The vertical doublet–quartet gap of BeC⁺, by partitioning

BeC⁺ has a bond of 1.58 Å, with z pointing from Be to C. Ĥ is the Coulomb Hamiltonian of 5 electrons (4 more are frozen) in 8 orbitals: 3σ² 4σ¹ 1π² of Hartree–Fock (ROHF) in cc-pVTZ, and the 4 virtual combinations closest to the ANO-RCC-MB space. Its rounded integrals define a finite-basis problem, not the continuum one. Energies are in mEh, with totals counted from E(ROHF) = −52.044 Eh. The spin-averaged Fock levels are 3σ −987 (66% on C), 4σ −431 (96% on C), 1π −375 (83% on C), 5σ −272 (97% on Be), 2π −74 (83% on Be) and 6σ 264 (65% on Be). Percentages are uncertified weights of orbitals on atoms and, below, of vectors in excitations i → a of the ROHF determinant (only the largest are listed). The active orbitals are then relaxed to minimize the mean energy of the two states below (CASSCF), and keep their names.

Bound G = E(quartet) − E(doublet) between the lowest states of each spin in these orbitals (labels in C₂v), from growing sets of perturbatively selected configurations. Bounds are rounded outwards. Widths are taken from the printed bounds; other table entries, intermediate steps and diagnostics use unrounded values.

As an exception, the bounds on G come from the printed bounds on the two energies. The Ritz bound U is rounded up.

Each set starts from the heaviest configuration in its spin's lowest state, as found by an untimed diagonalization. The kept configurations give a Ritz bound U, with residual r. Replacing Ĥ's block among the others by anything smaller gives a lower bound, as a small Schur complement. Two choices are a flat floor q, and a scaled diagonal U + κ(D − U), with D each configuration's mean energy. The best q and κ are found from that whole block, and proved by Cholesky factorizations. For small r, the scaled bound is usually about U − e₂/κ, where e₂ = Σr²/(D − U) is the second-order correction.

The doublet (252 ²B₁ states) starts from 1π → 4σ. Left outside is a state that is 82% 4σ → 1π, too low for a useful κ. With a residual norm of 350.85 and q = 97, the flat bound is 106.86 − √(9.86² + 350.85²) ≈ −244.2.
kept | ms | U | ‖r‖ | q | flat bound | e₂ | κ | scaled bound | state that limits κ
1 | 15 | 116.8 | 351 | 97 | −244.2 | – | – | – | 82% 4σ → 1π
4 | 24 | 59.9 | 303 | 367 | −127.1 | 79.2 | 0.47 | −73.4 | 41% 4σ → 2π
11 | 24 | 36.1 | 247 | 379 | −99.2 | 45.5 | 0.51 | −45.9 | 39% 4σ → 2π
27 | 24 | 8.9 | 174 | 396 | −62.5 | 18.0 | 0.55 | −23.9 | 35% 3σ → 1π
59 | 31 | −4.3 | 99.8 | 406 | −32.2 | 4.97 | 0.58 | −13.5 | 37% 4σ → 2π
114 | 40 | −8.3 | 53.9 | 841 | −12.1 | 1.28 | 0.77 | −10.2 | 14% 3σ 1π → 2π²
With 59 kept, the scaled bound is 3.8 under the uncertified −9.694, and the flat one 23. Plain U − e₂ is no bound: with 11 kept it gives −9.4, above that −9.694.

The quartet (144 ⁴A₂ states) starts from ROHF's occupations. Its largest second-order terms are 9.99 (3σ 1π → 2π 6σ), 8.15 (3σ 1π → 4σ 2π) and 8.01 (4σ 1π → 5σ 2π). With a residual norm of 260.56 and q = 235, the flat bound is 120.55 − √(114.45² + 260.56²) ≈ −164.1.
kept | ms | U | ‖r‖ | q | flat bound | e₂ | κ | scaled bound | state that limits κ
1 | 11 | 6.1 | 261 | 235 | −164.1 | 56.6 | 0.44 | −99.1 | 60% 3σ → 4σ
3 | 11 | −3.5 | 234 | 243 | −147.4 | 42.6 | 0.46 | −84.7 | 57% 3σ → 4σ
8 | 11 | −12.7 | 204 | 245 | −127.3 | 31.9 | 0.47 | −74.2 | 56% 3σ → 4σ
19 | 11 | −32.8 | 140 | 320 | −84.6 | 12.9 | 0.64 | −53.4 | 44% 3σ → 4σ
36 | 12 | −39.6 | 102 | 436 | −63.0 | 5.99 | 0.72 | −48.3 | 52% 1π → 2π
65 | 16 | −44.90 | 41.5 | 1231 | −46.32 | 0.703 | 0.78 | −45.84 | 18% 3σ 4σ 1π → 5σ 2π 6σ
With 36 kept, the scaled bound is 2.7 under the uncertified −45.627, and the flat one 17. Plain U − e₂ is no bound: with 8 kept it gives −44.6, above that −45.627. Ignoring the signs outside the kept 36, as Gershgorin's discs do, would cut κ from 0.72 to 0.40.

Factorizations show that no other symmetry of either spin in this space falls below its bound. Row by row, with the better lower bound, G lies in [−215.9, 250.3], [−144.6, 69.9], [−110.3, 33.2], [−62.3, −8.9], [−44.0, −26.1] and [−37.54, −34.70]. The last is [−1.022, −0.944] eV, with a width of 7.9% of the uncertified |G| = 35.93 mEh. In this space the quartet is lower, as row 4 is the first to show.

Varying Be–C, with new orbitals and about 45% kept:
Be–C | doublet | energy | quartet | energy | G
1.58 Å | ²B₁, 83% 1π → 4σ | [−10.2, −8.3] | ⁴A₂, 95% ROHF's occupations | [−45.84, −44.90] | [−37.54, −34.70]
1.80 Å | ²B₁, 82% 1π → 4σ | [−27.1, −25.0] | ⁴A₂, 93% ROHF's occupations | [−34.2, −32.5] | [−9.2, −5.4]
2.10 Å | ²B₁, 85% 1π → 4σ | [−21.8, −20.2] | ⁴A₂, 92% ROHF's occupations | [0.5, 3.0] | [20.7, 24.8]

So G rises at each step from 1.58 Å to 2.10 Å, and it has opposite signs at 1.80 Å and 2.10 Å.